Two electrons in a quartic double well, in one dimension

Two electrons (ħ = m = 1) move in the continuum on the whole line, in the potential v(x) = 0.02x⁴ − 0.16x². They have the softened Coulomb repulsion w(r) = 0.5/√(r² + 0.25). E is the lowest singlet, and E′ the lowest triplet.

Bounds, including those on v, orbital energies and Onsager's cost, are rounded outwards (lower ones down, upper ones up); a tiny safety margin can shift even round values. Gaps come from the printed numbers.

Cutting the line at ±6 with Neumann conditions can only lower E, and v ≥ 20.159 outside. With one or two electrons out there, their repulsion dropped and the rest bounded as below, the energy is at least −0.064 + 20.159 = 20.095 or 2 × 20.159 = 40.318. So a lower bound for |x| < 6 holds on the whole line, up to 20.095.

Inside the cuts, orbitals 1 to 4 have energies of at least −0.064, 0.129, 0.637, 1.199. Dropping w gives E ≥ −2 × 0.064 = −0.128.

Onsager: w is positive definite, so the two electrons with countercharges 0.7 and 0.7 at −1.5 and 1.5 have energy ≥ 0, self-terms included. In place of their repulsion, v gains 0.7w(|x + 1.5|) + 0.7w(|x − 1.5|), at a cost of ½(2 + 0.7² + 0.7²)w(0) + 0.49w(3) ≤ 1.571. The new levels inside the cuts give E ≥ 2 × 0.505 − 1.571 = −0.561, worse than dropping w.

A preliminary trial state gives E ≤ 0.19. Bazley's inequality w ≥ P[P(w + c)⁻¹P]⁻¹P − c holds for any projection P and shift c > 0. If P keeps the orbital products with energy under the cutoff 0.19 + c, all others stay at or above 0.19, and a finite matrix gives the bound. For the orbitals (1,1) alone, ⟨w⟩ ≈ 0.405 would become 1/3.006 − 0.05 ≈ 0.283 at c = 0.05. The cutoff 0.24 keeps (1,1) and (1,2), where 1/(w + 0.05) ≈ [[3.006, 0], [0, 2.143]]. From unrounded entries and orbital energies, H becomes [[0.1556, 0], [0, 0.4822]], which gives 0.155. The final trial state's main configurations in the first eight orbitals have these uncertified weights.
orbitals | energy | in that matrix's lowest state | in the final trial state
(1,1) | −2 × 0.064 = −0.128 | 1.0000 | 0.8325
(2,2) | 2 × 0.129 = 0.258 | left out | 0.1448
(1,3) | −0.064 + 0.637 = 0.573 | left out | 0.0207
(3,3) | 2 × 0.637 = 1.274 | left out | 0.0014
(2,4) | 0.129 + 1.199 = 1.328 | left out | 0.0004
all others | – | under 0.0005 | 0.0002

Rayleigh–Ritz with walls at ±6 gives upper bounds, and gaps are relative to w's effect, 0.312.
c | cutoff | Neumann states | lower | upper | gap | time
0.05 | 0.24 | 2 | 0.15 | 0.28 | 42% | 80 ms
1 | 1.19 | 6 | 0.1825 | 0.1873 | 1.5% | 60 ms
3 | 3.19 | 16 | 0.18378 | 0.18431 | 0.17% | 50 ms
7 | 7.19 | 44 | 0.183959 | 0.184027 | 0.022% | 70 ms
15 | 15.19 | 114 | 0.183980 | 0.183992 | 0.0038% | 90 ms
So 0.183980 ≤ E ≤ 0.183992. The trial state has ⟨w⟩ ≈ 0.238 and largest natural occupations 1.704, 0.290, 0.005, under 0.001.

The same method encloses the other state.
state | bound without w (inside the cuts) | main orbitals and weight | lower | upper | minus E
lowest triplet | 0.065 | (1,2), 99% | 0.2431897 | 0.2431931 | [0.0591977, 0.0592131]

Other repulsions give:
w | E | E′ − E
0.05/√(r² + 0.25) | [−0.08761, −0.08760] | [0.17163, 0.17165]
0.125/√(r² + 0.25) | [−0.03234, −0.03233] | [0.14376, 0.14378]
0.25/√(r² + 0.25) | [0.04980, 0.04981] | [0.10646, 0.10648]
0.75/√(r² + 0.25) | [0.29242, 0.29243] | [0.03444, 0.03446]